Density-matrix conditions for a C₁₂H₁₂ non-Kekulé diradical with one square in the Hubbard model

The molecule is C₁₂H₁₂, with the SMILES [CH2]C(=C)C(C=C)=CC1=CC([CH2])=C1. Its 12 carbons, numbered in that order, have one π orbital each, and the 12 bonds are 1–2–3, 4–5–6, 7–8–9–10–11, 2–4, 4–7, 8–12 and 10–12. The Hamiltonian is H = −t Σ hᵢⱼ + U Σ nᵢ↑nᵢ↓, where hᵢⱼ = Σσ (c†ᵢσ cⱼσ + h.c.) hops along a bond. Here t = 1 and U = 1, so energies are in units of t.

We bound E₀, the lowest energy of this finite lattice model with 12 π electrons and any spin, by minimizing ⟨H⟩ under conditions that every two-electron density matrix obeys. The dual solutions are verified in interval arithmetic.

Bounds are rounded outwards (lower ones down, upper ones up, after a tiny safety margin that can shift even round values). Gaps, gains and their percentages come from the printed numbers.

The Hückel levels are ±2.314, ±2, ±1.234, ±1, ±0.350 and 0 (twice), so 12 free electrons leave an open shell, with two in the two orbitals at 0. The best determinant found, which breaks spin symmetry with |n↑ − n↓| up to 0.58, gives E₀ ≤ −11.0832 and a Lanczos vector of spin 0 over 853,776 determinants gives E₀ ≤ −11.2927, a correlation energy of 0.2095.

Averaged over spin rotations and the four permutations of the atoms that preserve H, the one- and two-electron density matrices have 2967 distinct entries, which fix ⟨H⟩ and are tied by ⟨Σnᵢ⟩ = 12 and ⟨c†c(Σnᵢ − 12)⟩ = 0. Condition D asks for ⟨A†A⟩ ≥ 0 for every combination A of products cc, which gives blocks of 78 singlet and 66 triplet pairs. Alone, it lets all 66 electron pairs take the ground state of two electrons with the one-body terms divided by 11. That energy is at least −0.3965 for a singlet and −0.3922 for a triplet, so E₀ ≥ 66×(−0.3965) = −26.1690. This puts 9.34 electrons in one orbital.

Q does the same for c†c†, and G for c†c less a constant, with 144 charge and 144 spin operators. T1 and T2 ask for ⟨A†A + AA†⟩ ≥ 0 with A made of ccc or of c†cc, in which three-electron terms cancel. Here their terms lie on at most two atoms or on one of the 16 connected triples. Symmetry splits the blocks further.

conditions | largest block | seconds | E₀ ≥ | gap/correlation energy
DQ | 57 | 13 | −12.043 | 358%
DG | 102 | 32 | −11.3754 | 39%
DQG | 102 | 31 | −11.3600 | 32%
DQG + T1 | 113 | 40 | −11.3418 | 23%
DQG + T2 terms within a bond | 102 | 35 | −11.3600 | 32%
DQG + T2 terms on any two atoms | 286 | 52 | −11.3394 | 22%
DQG + T1 + T2 | 349 | 88 | −11.3230 | 14%

The optima found violate the missing conditions by these lowest eigenvalues, for A with a unit vector of coefficients over distinct products of spin orbitals.

optimum | Q (singlet, triplet) | G (charge, spin) | T1 (spin ½, 3/2) | T2 (spin ½, 3/2)
D | −4.9, −4.9 | −24, −47 | −3.8, −2.4 | −22, −20
DQ | imposed | −0.30, −0.23 | −0.043, −0.017 | −0.27, −0.19
DG | −0.044, −0.0025 | imposed | −0.029, −0.0050 | −0.041, −0.0058
DQG | imposed | imposed | −0.0043, −0.0034 | −0.0066, −0.0055
DQG + T1 | imposed | imposed | imposed | −0.0054, −0.0033

A most violated T2 operator at the DQG optimum has 27%, 73% and 0% of its weight on one, two and three atoms. Of the 0.0370 that T1 and T2 gain together, T1 alone brings 49% and T2 within bonds 0%. Taking one block out of DQG lowers its unrounded bound by 0.151 for G's spin block, 0.029 for G's charge block, 0.013 for D's singlets and 0.013 for Q's singlets, and by under 0.001 for D's triplets or Q's triplets. Some of the uncertified optimal moments compare with the symmetry-averaged trial state's as follows.

moment | DQ | DQG | all five | trial state
⟨n₁↑n₁↓⟩ | 0.077 | 0.131 | 0.137 | 0.141
⟨n₂↑n₂↓⟩ | 0.126 | 0.210 | 0.217 | 0.220
⟨n₄↑n₄↓⟩ | 0.118 | 0.204 | 0.213 | 0.218
⟨n₅↑n₅↓⟩ | 0.114 | 0.204 | 0.207 | 0.208
⟨n₆↑n₆↓⟩ | 0.109 | 0.188 | 0.190 | 0.192
⟨h₁₂⟩ | 1.264 | 1.265 | 1.266 | 1.273
⟨h₂₄⟩ | 0.701 | 0.760 | 0.768 | 0.751
⟨h₄₅⟩ | 0.840 | 0.894 | 0.890 | 0.883
⟨h₄₇⟩ | 1.417 | 1.388 | 1.396 | 1.413
⟨h₅₆⟩ | 1.717 | 1.711 | 1.717 | 1.724
⟨S₁·S₂⟩ | −0.460 | −0.223 | −0.211 | −0.209
⟨S₂·S₄⟩ | −0.127 | −0.077 | −0.071 | −0.064
⟨S₄·S₅⟩ | −0.183 | −0.102 | −0.093 | −0.090
⟨S₄·S₇⟩ | −0.511 | −0.236 | −0.237 | −0.238
natural occupation 5 | 1.947 | 1.919 | 1.917 | 1.933
natural occupation 6 | 1.000 | 1.000 | 1.000 | 1.000
natural occupation 7 | 1.000 | 1.000 | 1.000 | 1.000
natural occupation 8 | 0.053 | 0.082 | 0.084 | 0.067

As U varies, the first three rungs give these lower bounds.

U | best determinant | trial spin | E₀ ≤ | DQ | DG | DQG | last gap/correlation energy
−4 | −29.423 | 0 | −30.439 | −264.001 | −31.054 | −30.924 | 48%
1 | −11.0832 | 0 | −11.2927 | −12.043 | −11.3754 | −11.3600 | 32%
2 | −8.618 | 0 | −9.262 | −11.000 | −9.521 | −9.476 | 33%
4 | −5.423 | 0 | −6.439 | −9.609 | −6.995 | −6.923 | 48%
8 | −2.923 | 0 | −3.752 | −7.918 | −4.424 | −4.371 | 75%
16 | −1.490 | 0 | −1.976 | −6.064 | −2.494 | −2.476 | 103%